Three different atoms in a one-dimensional trap

Atoms A, B and C of masses 2, 3 and 1 move on a continuous line, each in a harmonic trap with ħ = ω = 1. Pairs repel by gδ(x − x′), with g(AB) = 0, g(AC) = 1 and g(BC) = 2. E is the lowest level of even parity of the internal motion, without the centre of mass's ½.

Bounds are rounded outwards (lower ones down, upper ones up); a tiny safety margin can shift even round values. Gaps come from the printed numbers.

In mass-scaled coordinates this is a plane oscillator, where a pair of reduced mass μ makes a δ line of strength γ = g√μ: 1√(2/3) = 0.81650 for AC and 2√(3/4) = 1.7321 for BC. Each ordering fills a wedge of angle φ, with cos²φ = (6/5) × (2/3)/2² = 1/5 (63.43°) for BAC, cos²φ = (6/5) × (3/4)/3² = 1/10 (71.57°) for ABC and cos²φ = (2/3) × (3/4)/1² = 1/2 (45.00°) for ACB. Free levels are 1, 3, 3, 3, 5, 5, 5, 5, …, and hard cores on all three pairs give 1 + 180°/71.57° in ABC, so 1 ≤ E ≤ 3.516.

In the free state with (0, 0) quanta along and across AB, √π V = 0.81650 + 1.7321 ≈ 2.549, so first order estimates 1 + 2.549/√π = 2.438.

Weinstein weakens each line by letting it act on only n Hermite modes. With G their free resolvent, each negative eigenvalue of 1/γ + G(ε) is a level lifted above ε. Take ε = 1.77 and the mode exp(−x²/2), which leaves 1.27 for the motion across. On one line G = Γ(−0.385)/2Γ(0.115) = −0.2300. Between lines √π G = Σⱼ C(2j, j) 4⁻ʲ cos²ʲφ/(2j + 1 − ε):
AC and BC: −1/0.77 + (1/4)/1.23 + (3/32)/3.23 + (5/128)/5.23 + (35/2048)/7.23 + …, so the whole series gives G = −0.5954.
On AC and BC, 1/γ + G = [[1.2247 − 0.2300, −0.5954], [−0.5954, 0.5774 − 0.2300]], with eigenvalues −0.0066 and 1.35. Of one free level under 1.77, none can stay, so E ≥ 1.77. At 1.82, [[1.051, −0.546], [−0.546, 0.404]] lifts zero of one, too few.

Rayleigh–Ritz with polynomials in each wedge's polar coordinates gives upper bounds. Gaps are relative to the shift from 1, about 0.790.
n | trial functions | lower | upper | gap | time
1 | 7 | 1.773 | 1.792 | 2.4% | 70 ms
2 | 19 | 1.7875 | 1.7907 | 0.41% | 80 ms
4 | 61 | 1.78972 | 1.79048 | 0.096% | 90 ms
8 | 127 | 1.79023 | 1.79047 | 0.030% | 0.13 s
16 | 271 | 1.790387 | 1.790464 | 0.0097% | 0.29 s
32 | 433 | 1.790436 | 1.790464 | 0.0035% | 0.67 s
So 1.790436 ≤ E ≤ 1.790464. Eight modes give 1.544 without AC (whose trial ⟨V⟩ is 0.166) and 1.341 without BC (whose trial ⟨V⟩ is 0.218).

The same methods enclose the other low levels of this symmetry.
level | free | bounds (lower at n = 8) | all cores hard
second | 3 | [3.263881, 3.263887] | 1 + 180°/63.43° ≈ 3.838 in BAC
third | 3 | [3.50049, 3.50063] | 1 + 180°/45.00° ≈ 5.000 in ACB
fourth | 3 | [3.73948, 3.73983] | 3 + 180°/71.57° ≈ 5.515 in ABC
fifth | 5 | [5.000000, 5.000001] | 3 + 180°/63.43° ≈ 5.838 in BAC
sixth | 5 | [5.232847, 5.232861] | 1 + 360°/71.57° ≈ 6.030 in ABC

Scaling all couplings:
g(AC), g(BC) | lower at n = 16 | upper
0.1, 0.2 | 1.1346178 | 1.1346183
0.5, 1 | 1.522642 | 1.522667
2, 4 | 2.02506 | 2.02522
10, 20 | 2.26889 | 2.26918